A moment hierarchy for Fe₈ as a butterfly with four outer sites

All 8 sites are Fe³⁺ (s = 5/2). H = Σ J Sᵢ·Sⱼ over 13 bonds (model values, cm⁻¹):
J = 140 on 1–3, 1–4, 2–3, 2–4
J = 40 on 3–5, 3–7, 4–6, 4–8
J = 25 on 1–2
J = 20 on 1–5, 1–6, 2–7, 2–8
It has 1,679,616 states and 4 site symmetries. Enclose its ground-state energy E₀.

Bounds are rounded outwards (lower ones down, upper ones up). Gaps and percentages come from the printed bounds.

Luttinger–Tisza. As a matrix, J + diag(μ) ⪰ 0 for μ = 215 on {1,2}, 360 on {3,4} and 20 on {5,6,7,8}. Then H + ½Σ μSᵢ² is a sum of squares, and E₀ ≥ −½Σ μ s(s+1) = −½(2×215×8.75 + 2×360×8.75 + 4×20×8.75) ≥ −5381.3. With s² instead, unentangled states have ⟨H⟩ ≥ −3843.8.

Or split H into solvable pieces and their symmetry images, and add up the minima. S(A) sums the spins on the sites A:
  20 S₃·S(1,2,5,7) ≥ −20×(5/2)×(10 + 1) = −550; likewise S₄·S(1,2,6,8)
  87.5 S(1,2)·S(3,4) ≥ −87.5×5×(5 + 1) = −2625
  6.25 S(1,2,3)² ≥ 6.25×(1/2)×(3/2) = 4.6875; likewise S(1,2,4)²
  10 S(1,3,5)² ≥ 10×(1/2)×(3/2) = 7.5; likewise S(1,4,6)², S(2,3,7)² and S(2,4,8)²
Pairs in several pieces get their full J: 2×12.5 = 25 on 1–2; 87.5 + 2×20 + 12.5 = 140 on 1–3; 2×20 = 40 on 3–5 (and pairs equivalent by symmetry). Subtract the squares' s(s+1) terms, 157.5×8.75 = 1378.125. So E₀ ≥ −2×550 − 2625 + 2×4.6875 + 4×7.5 − 1378.125 = −5063.75. Luttinger–Tisza's optimum would make 87.5 S(1,2)·S(3,4) ≈ −3062, below its minimum.

From above, couple spins of sizes a and b to c (a ⊗ b → c), step by step. In a coupled state Sᵢ acts as gᵢS(A) (projection theorem), with g = 1 at first. Joining A to B adds the energy K times the product S(A)·S(B), where K = Σ J gᵢgⱼ over the bonds between them:
  Align S(1,2,6) to 15/2: g = 1/3, inner bonds 25×6.25 + 20×6.25 = 281.25.
  Align S(5,8) to 5: g = 1/2.
  S(1,2,6) with S₄, 15/2 ⊗ 5/2 → 5: product (30 − 63.75 − 8.75)/2 = −21.25, K = 2×140×(1/3) + 40×(1/3) = 320/3, energy −6800/3; g scales by (63.75 − 21.25)/30 = 17/12 and −5/12.
  S(1,2,4,6) with S₇, 5 ⊗ 5/2 → 15/2: product (63.75 − 30 − 8.75)/2 = 12.5, K = 20×(17/36) = 85/9, energy 2125/18; g scales by (30 + 12.5)/63.75 = 2/3 and 1/3.
  S(1,2,4,6,7) with S₃, 15/2 ⊗ 5/2 → 5: product (30 − 63.75 − 8.75)/2 = −21.25, K = 2×140×(17/54) + 40×(1/3) = 2740/27, energy −58225/27; g scales by (63.75 − 21.25)/30 = 17/12 and −5/12.
  S(1,2,3,4,6,7) with S(5,8), 5 ⊗ 5 → 10: product (110 − 30 − 30)/2 = 25, K = 2×20×(289/648)×(1/2) + 40×(−5/12)×(1/2) + 40×(−85/216)×(1/2) = −590/81, energy −14750/81.
So E₀ ≤ 281.25 − 6800/3 + 2125/18 − 58225/27 − 14750/81 < −4205.9, with S = 10.

Matrix-product states of spin 10 keeping 10, 30 and 82 multiplets (1 s) certify E₀ ≤ −4393.7, −4397.76 and −4397.76. From below, minimize ⟨H⟩ over moments that obey ⟨O†O⟩ ≥ 0 for O in a growing span of operators, and two commutator conditions that any ground state meets. Quadratics are Sᵢ·Sⱼ, Sᵢ×Sⱼ and the symmetric traceless tensors SᵢᵃSⱼᵇ (also with i = j). Gaps are relative to the best trial energy, −4397.76:
  the identity and the 8 spins, which is Luttinger–Tisza with the best μ (10 moments, <0.1 s): E₀ ≥ −5381.3, gap 22%
  + quadratics on the 13 bonds (81 moments, <0.1 s): E₀ ≥ −4416.3, gap 0.42%
  + quadratics on 26 pairs within distance 2 (128 moments, 0.2 s): E₀ ≥ −4405.3, gap 0.17%
  + quadratics on all 28 pairs (128 moments, 0.3 s): E₀ ≥ −4405.0, gap 0.16%
  + ⟨[H, Sᵢ·Sⱼ×Sₖ]⟩ = 0 (128 moments, 0.2 s): E₀ ≥ −4404.9, gap 0.16%
  + ⟨[O†, [H, O]]⟩ ≥ 0 (128 moments, 0.8 s): E₀ ≥ −4403.7, gap 0.14%
  + Sᵢ(Sⱼ·Sₖ) and Sᵢ·Sⱼ×Sₖ on connected sites (645 moments, 2 s): E₀ ≥ −4398.00, gap 0.0055%
So −549.750 ≤ E₀/8 ≤ −549.720. Entanglement gains at least −3843.8 + 4397.76 = 553.96 cm⁻¹, and the enclosure's width, 0.24, is 0.043% of that.

The quadratics gain 976.3 in reaching −4405.0. That bound falls to −4475.1 (7% of the gain lost) without Sᵢ·Sⱼ, falls to −5075.5 (69% of the gain lost) without Sᵢ×Sⱼ and barely changes without the tensors.

Uncertified mean ⟨Sᵢ·Sⱼ⟩ in the last relaxation (trial state in brackets), for 24 of the 28 pairs:
  distance 1: 6.25 (6.25) on 1–2, −7.27 (−7.27) on 4 pairs like 1–3, 5.39 (5.40) on 4 pairs like 1–5, −5.70 (−5.70) on 4 pairs like 3–5
  distance 2: 5.39 (5.40) on 4 pairs like 1–7, 6.16 (6.16) on 3–4, −5.24 (−5.25) on 4 pairs like 3–6
  distance 3: 6.20 (6.20) on 2 pairs like 5–8
The pieces' gap of 15% arises as the trial state's unrounded correlations give 20 S₃·S(1,2,5,7) ≈ −519 against −550, 87.5 S(1,2)·S(3,4) ≈ −2546 against −2625, 6.25 S(1,2,3)² ≈ 60 against 4.6875 and 10 S(1,3,5)² ≈ 111 against 7.5.

With ⟨H⟩ at most the trial energy, quadratics and commutators certify that in any ground state ⟨Sᵢ·Sⱼ⟩ on 1–2 is in [6.16, 6.25], out of [−8.75, 6.25]. Likewise 102.9 ≤ S(S+1) ≤ 110.5, so the total spin is 10.